16 spin-polarized electrons in a two-dimensional parabolic dot

N = 16 spin-polarized electrons have H = Σ½(pᵢ² + rᵢ²) + ΣV(rᵢⱼ) on ℝ², in oscillator units, with V = 1/r for each of 120 pair distances r. The ratio of the oscillator length to the effective Bohr radius is thus 1. E is the ground-state energy.

Bounds are rounded outwards (lower ones down, upper ones up), and the constants in the tangent bound in the safe direction. Gaps come from the printed numbers.

Filling shells gives 1 × 1 + 2 × 2 + 3 × 3 + 4 × 4 + 5 × 5 + 1 × 6 = 61 for V = 0, of which 60 is internal. Keeping fractions x of the internal kinetic energy and y of the trap leaves 60√(xy).

Tangent: convexity in r² gives 1/r ≥ 3/(2 × 3.3) − r²/(2 × 3.3³). Over 120 pairs that uses 16 × 1/3.3³ ≤ 0.44523 of the trap, so E ≥ 1 + 60√0.55477 + 180/3.3, at least 100.23.

Pairs: give them 0.05 of the kinetic energy and 0.49 of the trap, as 0.1p²/16 + 0.49r²/32 + 1/r each. Its levels are certified to be at least 0.4868 in odd states. So E ≥ 1 + 60√(0.95 × 0.51) + 120 × 0.4868 ≥ 101.17. Giving them everything, as Hall and Post do, yields 87.79.

Onsager: centre a countercharge 16 on the centre of mass, ρ = 0, with surface density ∝ √(4.3² − ρ²). In the plane its potential is at least 12π(1 − ρ²/36.98)/4.3, and its self-energy is 76.8π/4.3. Spreading each electron on a sphere of radius 4.3/√48 costs at most √48/4.3. As field energy is positive, ΣV + 0.47416 × ½Σρᵢ² ≥ 1 × (84.165 − 25.779) up to rounding, so E ≥ 1 + 60√0.52584 + 58.386, at least 102.89.

From above, average the C(6, 1) determinants of least quanta at internal frequency Ω. By relative quanta q, with 1/r in units of √(πΩ/2):
q | pairs | ⟨1/r⟩ | product
1 | 5737/128 | 1/2 | 22.410
3 | 1311/32 | 3/8 | 15.363
5 | 1563/64 | 5/16 | 7.632
7 | 287/32 | 35/128 | 2.452
9 | 105/128 | 63/256 | 0.202
The sum is 48.059, so the energy is 1 + 30(Ω + 1/Ω) + 60.233√Ω, and Ω = 0.67 gives E ≤ 115.18.

Relative to the shift 115.18 − 61, the gaps are 28% for the tangent, 26% for pairs and 23% for Onsager, so 102.89 ≤ E ≤ 115.18.

For other N:
N | free | tangent point | tangent bound | radius | Onsager | Ω | upper
8 | 22 | 2.75 | 32.74 | 3.8 | 31.51 | 0.73 | 36.32
15 | 55 | 3.2 | 89.98 | 4.25 | 91.83 | 0.67 | 103.07
17 | 67 | 3.35 | 110.74 | 4.35 | 114.30 | 0.67 | 127.64
32 | 172 | 3.95 | 307.92 | 5.1 | 335.71 | 0.61 | 365.85